Free energy of the three-level solid-on-solid model on the checkerboard lattice

The infinite checkerboard lattice has sites A and B in each cell (x,y). The bonds are A–A(1,0), A–B, A–B(1,0), A–B(0,−1), A–B(1,−1), B–B(0,1) and their translates, where a bare letter means cell 0. Each site has a height h = 0 to 2, with steps gᵢⱼ = |hᵢ − hⱼ|, and eᵢ is 1 at either wall (h = 0 or 2) and 0 between them. The Boltzmann weight has a factor (4/5)^gᵢⱼ for each bond and (3/4)^eᵢ for each site. Z sums these weights on a box of N sites with free boundaries. Bound p = lim (ln Z)/N, which is −βf per site.

Bounds are rounded outwards (lower ones down, upper ones up). Gaps and percentages come from the printed numbers.

Give the states 0, 1, 2 independent probabilities (1/5, 3/5, 1/5) on every site. By Gibbs–Bogoliubov, p is at least any state's entropy plus its mean log weight, here 0.9503 + (48/25) ln(4/5) + (2/5) ln(3/4), so p ≥ 0.4067.

Order the sites by y, then x, then letter, and write the weight as a product of one factor W per site, which depends on that site and on a few earlier ones, its shield. Summing over the last site turns its W into a number R(shield), and so on backwards, so each site multiplies Z by between min R and max R. Moving a positive factor from some sites in one W to their translates in another leaves p unchanged, and can make R more even. Each site is numbered 0, and its shield 1, 2, … is the first k of its list.
A: A(−1,0), B(1,−1), B(0,−1), B(2,−1), B(−1,0), B(3,−1), B(−2,0), B(4,−1)
B: A, A(−1,0), B(0,−1), B(−1,0), B(−2,0), B(1,−1), B(2,−1), B(−3,0)
Shield states are listed up to reflecting the heights.

With nothing moved, only the sites that interact with site 0 matter.
A: W = (4/5)^(g₀₁ + g₀₂ + g₀₃) · (3/4)^e₀, so R(000) = 0.750 + 0.512 + 0.197 = 1.459, R(001) = R(010) = R(100) = 0.600 + 0.640 + 0.246 = 1.486, R(002) = R(020) = R(022) = 0.480 + 0.512 + 0.307 = 1.299, R(011) = R(101) = R(110) = 0.480 + 0.800 + 0.307 = 1.587, R(012) = R(021) = R(102) = 2×0.384 + 0.640 = 1.408, R(111) = 2×0.384 + 1 = 1.768.
B: W = (4/5)^(g₀₁ + g₀₂ + g₀₃) · (3/4)^e₀, so R(000) = 0.750 + 0.512 + 0.197 = 1.459, R(001) = R(010) = R(100) = 0.600 + 0.640 + 0.246 = 1.486, R(002) = R(020) = R(022) = 0.480 + 0.512 + 0.307 = 1.299, R(011) = R(101) = R(110) = 0.480 + 0.800 + 0.307 = 1.587, R(012) = R(021) = R(102) = 2×0.384 + 0.640 = 1.408, R(111) = 2×0.384 + 1 = 1.768.
Hence, rounding outwards, 1.299 × 1.299 ≤ e^(2p) ≤ 1.768 × 1.768, and 0.261 ≤ p ≤ 0.570.

At k = 3, move factors from 1 of A to 0 of A; 2 of A to 0 of B; 3 of A to 0 of B; 1 of B to 0 of A; 2 of B to 0 of A and 3 of B to 0 of B.
A: W = (4/5)^(g₀₁ + g₀₂ + g₀₃) · (3/4)^e₀ · (9/10)^(3e₀ − e₁ − e₂ − e₃), so R(000) = 0.750 + 0.702 + 0.197 = 1.649, R(001) = R(010) = R(100) = 0.540 + 0.790 + 0.221 = 1.551, R(002) = R(020) = R(022) = 0.4800 + 0.7023 + 0.3072 ≈ 1.490, R(011) = R(101) = R(110) = 0.389 + 0.889 + 0.249 = 1.527, R(012) = R(021) = R(102) = 2×0.3456 + 0.7901 ≈ 1.481, R(111) = 2×0.280 + 1 = 1.560.
B: W = (4/5)^(g₀₁ + g₀₂ + g₀₃) · (3/4)^e₀ · (9/10)^(3e₀ − e₁ − e₂ − e₃), so R(000) = 0.750 + 0.702 + 0.197 = 1.649, R(001) = R(010) = R(100) = 0.540 + 0.790 + 0.221 = 1.551, R(002) = R(020) = R(022) = 0.4800 + 0.7023 + 0.3072 ≈ 1.490, R(011) = R(101) = R(110) = 0.389 + 0.889 + 0.249 = 1.527, R(012) = R(021) = R(102) = 2×0.3456 + 0.7901 ≈ 1.481, R(111) = 2×0.280 + 1 = 1.560.
Hence, rounding outwards, 1.481 × 1.481 ≤ e^(2p) ≤ 1.649 × 1.649, and 0.392 ≤ p ≤ 0.501.

Next, arbitrary moved factors are optimized for each side separately, the lower one by a local search. The upper bound is then the Markov entropy decomposition, which replaces the entropy per site by that of a site given its shield. Gaps are relative to Δ = p − 0.3118, the gain over uniformly random states, which is 0.116 at the midpoint of the best bounds.
k | shield states | p ≥ | p ≤ | gap/Δ | time
3 | 28 | 0.420 | 0.441 | 18% | 0.1 s
4 | 82 | 0.4261 | 0.4305 | 3.8% | 0.1 s
5 | 244 | 0.4265 | 0.4302 | 3.2% | 0.3 s
6 | 730 | 0.42759 | 0.42834 | 0.65% | 0.6 s
7 | 2,188 | 0.42778 | 0.42810 | 0.28% | 9 s
8 | 6,562 | 0.42787 | 0.42800 | 0.11% | 48 s

Adding B(3,−1) for A and B(1,−1) for B at k = 6 divides the gap by 4.9, while adding B(−1,0) for A and B(−2,0) for B at k = 5 removes 16% of it. The Bethe approximation, 0.4250, lies 2.5% of Δ below the best lower bound. At k = 5, the upper bound is 0.570 with nothing moved, 0.4706 with one-site factors, 0.4312 with pairs and 0.4302 with triples, as with all factors.

The local distribution that attains the k = 8 upper bound has, uncertified, ⟨gᵢⱼ⟩ = 0.605 and ⟨eᵢ⟩ = 0.434, against 0.640 and 0.400 in the product state. With the weight (3/4)^(eᵢ) changed to w^(eᵢ), the bounds on p are these.
w | product state ≥ | k = 5 ≥ | k = 5 ≤
2/5 | 0.215 | 0.22279 | 0.22340
3/5 | 0.325 | 0.3396 | 0.3417
2/3 | 0.361 | 0.3784 | 0.3812
3/4 | 0.406 | 0.4265 | 0.4302
4/5 | 0.433 | 0.4550 | 0.4594
5/6 | 0.451 | 0.4739 | 0.4787
10/11 | 0.490 | 0.5162 | 0.5220